Closed-form bounds for a 16-site piece of the square lattice in the Hubbard model

The sites, with one orbital each, lie on a square grid:

     1
 2   3   4   5       6   7
 8   9  10  11  12  13  14
15  16

The 20 nearest-neighbour bonds are 2–3–4–5, 6–7, 8–9–…–14, 15–16, 1–3, 2–8, 3–9, 4–10, 5–11, 6–13, 7–14, 8–15 and 9–16. The Hamiltonian is H = −t Σ hᵢⱼ + U Σ nᵢ↑nᵢ↓, where hᵢⱼ = Σσ (c†ᵢσ cⱼσ + h.c.) hops along a bond. Here t = 1 and U = 3, so energies are in units of t.

We bracket E₀, the lowest energy of this finite lattice model with 16 electrons, from the bond graph and its spectrum. Working figures are rounded, while bounds come from interval arithmetic.

Bounds are rounded outwards (lower ones down, upper ones up), and working figures to the nearest. Gaps and percentages come from the printed bounds.

The graph is bipartite, with the eight sites 1, 2, 4, 7, 9, 11, 13 and 15 on one sublattice and eight on the other, so by Lieb's theorem the ground state has spin 0. Its adjacency matrix A has two zero eigenvalues, and the others are ±x, where y = x² solves y⁷ − 20y⁶ + 145y⁵ − 478y⁴ + 731y³ − 484y² + 126y − 10 = 0. So x = 2.86821, 2.21702, 1.92347, 1.39657, 0.85817, 0.57535 and 0.37494. Dropping the repulsion gives E₀ ≥ −2Σx ≥ −20.428.

Langer and Mattis's bound splits H − 12 by spin, into two copies of Tσ + 0.75Σsᵢ(nᵢσ − ½), where Tσ is one spin's hopping and sᵢ = 2nᵢ,−σ − 1 = ±1 is conserved. With s the diagonal matrix of those signs, each is at least −½tr√(A² + 0.5625 − 0.75(As + sA)). Changing sign on one sublattice reverses only the last term, so by concavity it can be dropped:
E₀ ≥ 12 − tr√(A² + 0.5625) ≈ 12 − 2(2.9646 + 2.3404 + 2.0645 + 1.5852 + 1.1397 + 0.9453 + 0.8385) − 2×0.75 = −13.2564, and the certified bound is E₀ ≥ −13.257.

Counting closed walks avoids the eigenvalues. From tr A² = 40, Jensen's inequality gives E₀ ≥ 12 − 16√(5/2 + 0.5625) ≥ −16.000. The graph has 20 bonds, 35 two-bond paths, 60 three-bond paths, 13 three-armed stars, five 4-cycles, 18 tailed 4-cycles and three 6-cycles, so tr A⁴ = 2×20 + 4×35 + 8×5 = 220 and tr A⁶ = 2×20 + 12×35 + 6×60 + 12×13 + 48×5 + 12×18 + 12×3 = 1468. The Gauss rule with these moments of y = x² has nodes at the roots of 40y² − 306y + 215, 0.7827 and 6.8673, with weights 11.4842 and 4.5158. It can only overestimate √(y + 0.5625), whose fourth derivative is negative, so E₀ ≥ −13.629, which recovers 86% of the 2.743 that Jensen lost.

For upper bounds, let the two spins fill the negative levels of −A with opposite staggered potentials ±Δ. At Δ = 1, with ω = √(x² + Δ²), each eigenvalue ±x contributes −x²/ω to the hopping energy and Δ/ω to the total staggered moment.

x | eigenvalues | ω | x²/ω | Δ/ω
2.86821 | 2 | 3.03754 | 2.70832 | 0.32921
2.21702 | 2 | 2.43211 | 2.02095 | 0.41117
1.92347 | 2 | 2.16789 | 1.70661 | 0.46128
1.39657 | 2 | 1.71768 | 1.13549 | 0.58218
0.85817 | 2 | 1.31775 | 0.55887 | 0.75887
0.57535 | 2 | 1.15370 | 0.28693 | 0.86678
0.37494 | 2 | 1.06798 | 0.13163 | 0.93635
0.00000 | 2 | 1.00000 | 0.00000 | 1.00000

The hopping energy is −17.09760, and the moment per site is m = 0.668230. Each site's double occupancy is (1 − mᵢ²)/4, and uneven moments only lower the total, so this spin-density wave's repulsion is at most 12(1 − m²) ≈ 6.64162, and E₀ ≤ −10.455. A self-consistent unrestricted determinant reaches −10.517, with |n↑ − n↓| = 0.82 (1), 0.75 (6, 14), 0.71 (5, 7), 0.70 (15, 16), 0.69 (2), 0.64 (4, 10, 12), 0.62 (8), 0.60 (13), 0.58 (9), 0.57 (11) and 0.49 (3) on the sites in brackets.

A product of singlets puts the two-electron ground state on 1–3, 2–8, 4–5, 6–13, 7–14, 9–10, 11–12 and 15–16 (1.5 − √6.25 = −1.0000 each). The other 12 bonds average to zero, so E₀ ≤ −8.000.

With the unrestricted determinant, −13.257 ≤ E₀ ≤ −10.517, a gap of 26% of that state's binding energy from separate sites. Redoing the closed-form constructions at other U gives:

U | E₀ ≥ | ≤ spin-density wave | ≤ product of singlets | gap to the best of these
0.5 | −18.795 | −18.467 | −14.124 | 1.8%
1 | −17.381 | −16.544 | −12.492 | 5.1%
2 | −15.071 | −13.071 | −9.888 | 15%
4 | −11.790 | −8.571 | −6.627 | 38%
8 | −7.978 | −4.783 | −3.777 | 67%
16 | −4.641 | −2.471 | −1.969 | 88%